The dipole moment μ_z of nitric oxide from density matrices under an energy cap

Nitric oxide, NO, has a bond of 1.14 Å, with z pointing from N to O. Ĥ is the Coulomb Hamiltonian of 11 electrons (4 more are frozen) in 8 orbitals: 3σ² 4σ² 1π⁴ 5σ² 2π¹ of Hartree–Fock (ROHF) in cc-pVTZ, and the 2 virtual combinations closest to the STO-3G space. Its rounded integrals define a finite-basis problem, not the continuum one. Energies are in mEh, with totals counted from E(ROHF) = −129.291 Eh. The spin-averaged Fock levels are 3σ −1604 (61% on O), 4σ −923 (62% on O), 1π −698/−655, 5σ −680 (68% on N), 2π −115/177 and 6σ 867 (55% on N). Percentages are uncertified weights of orbitals on atoms and, below, of vectors in excitations i → a of the ROHF determinant (only the largest are listed).

ψ is the lowest of 252 ²B₁ states (in C₂v), and A is the dipole moment μ_z, Σqz over all charges q, about the centre of nuclear charge (in D). Operators are projected on these states. Enclose ⟨A⟩ in ψ by semidefinite programs over the 352 elements of the spin-averaged one- and two-electron density matrices, given the electron number N, the spin S and an upper bound U on the energy. Only the mean of S² is imposed, which is weaker than working in the state of largest S_z. Bounds are rounded outwards. Widths are taken from the printed bounds; other table entries, intermediate steps and diagnostics use unrounded values.

The one-electron matrix of A has the rounded eigenvalues −4.23, −2.54, −2.46, −1.31, 1.66, 2.82, 3.04, 4.88, and the frozen electrons add 0.73. Filling the unrounded ones from either end with 6 up spins and 5 down spins gives A₋ = −14.3 ≤ A ≤ A₊ = 20.5. Shell by shell, ROHF gives 0.729 (frozen electrons) − 2×0.554 (3σ) − 2×0.843 (4σ) − 4×0.887 (1π) + 2×1.881 (5σ) + 1.590 (2π) ≈ −0.26. Every state has ⟨O†O⟩ ≥ 0 for O ~ aa (D), a†a† (Q) and a†a (G), and ⟨O†O + OO†⟩ ≥ 0 for aaa (T1) and a†aa (T2). For O ~ a†a that keep its spin and spatial symmetry, the eigenstate ψ also obeys 8 Brillouin equations ⟨[Ĥ, O]⟩ = 0 (B) and, being the lowest, stability, ⟨[O†, [Ĥ, O]]⟩ ≥ 0 (St). So ⟨A⟩ lies between the extremes of A over all density matrices that pass these tests and have ⟨Ĥ⟩ ≤ U; no gap is needed. With U = −109.09, from full CI, verified dual solutions give these intervals, whose widths are in units of 0.368, the distance from ROHF's −0.260 to the uncertified true 0.108:
conditions | largest block | seconds | energy ≥ | ⟨A⟩ | width
D and occupations ≤ 2 | 16 | 0.21 | −8853 | [−14.3, 20.4] | 94
DQ | 16 | 0.24 | −534 | [−3.8, 6.0] | 27
DQG | 24 | 0.76 | −124 | [−0.9, 1.2] | 5.7
DQG + B | 24 | 0.63 | −124 | [−0.19, 0.49] | 1.8
DQG + T1 + T2 | 160 | 20 | −112.6 | [−0.4, 0.7] | 3.0
DQG + T1 + T2 + B | 160 | 17 | −112.6 | [−0.03, 0.28] | 0.84

B removes 68% of the DQG width. It cannot raise the energy bound, since the relaxed set is closed under orbital rotations. T1 and T2 take the distance from that bound to U from 14.91 to 3.51, for which a square-root law predicts a width of 2.1×√(3.51/14.91) ≈ 1.0; it is 1.1. Keeping occupations between 0 and 2, DQG + B gives [−0.22, 0.53] without D, [−1.1, 1.7] without Q and [−2.0, 4.1] without G.

On states of this N and S, with the squares O†O sorted by O's spin, the DQG certificates read, with rounded multipliers, A + 0.9 ⪰ 0.0357(U − Ĥ) + squares, whose mean in ψ includes 56% from singlet G, 21% from triplet G and 12% from singlet Q; and 1.2 − A ⪰ 0.0364(U − Ĥ) + squares, whose mean in ψ includes 60% from singlet G, 16% from triplet G and 12% from singlet Q. DQG's extreme one-electron density matrices (uncertified) differ most in:
element | of A | at the minimum | in ψ | at the maximum
1π–2π | 2.49 | −0.057 | 0.030 | 0.115
5σ–6σ | 2.05 | −0.066 | −0.027 | 0.009
2π (one orbital) | 1.59 | 0.996 | 1.023 | 1.025
1π (one orbital) | −0.69 | 1.933 | 1.934 | 1.908
The minimum has |⟨[Ĥ, O]⟩| = 250 for the rotation of 1π into 2π, and a violated doublet T2 condition, led by a†(2π) a(2π) a(2π). The maximum has |⟨[Ĥ, O]⟩| = 250 for the rotation of 1π into 2π, and a violated doublet T2 condition, led by a†(1π) a(2π) a(1π).

Looser caps give these intervals, beside the extremes over genuine states under the same cap:
cap U | all ²B₁ states (uncertified) | DQG | DQG + B | DQG + B + St
none | – | [−14.3, 20.5] | [−11.5, 19.0] | [−5.3, 9.8]
0 (ROHF) | [−2.7, 3.0] | [−2.9, 3.3] | [−1.1, 1.5] | [−1.1, 1.5]
−102.8 (CISD) | [−0.6, 0.8] | [−1.1, 1.4] | [−0.26, 0.57] | [−0.26, 0.57]
−109.09 (full CI) | [0.083, 0.134] | [−0.9, 1.2] | [−0.19, 0.49] | [−0.19, 0.49]

Under the ROHF and CISD caps, DQG + B gives a narrower interval than perfect knowledge of which density matrices belong to states would. With no cap, B and St leave 43% of DQG's interval, and B alone 88%. The ROHF value, −0.2603, is first excluded by DQG + B, and DQG + T1 + T2 + B proves that correlation in this space raises ⟨A⟩ by 0.23 to 0.55 D. The sign of ⟨A⟩ is left open.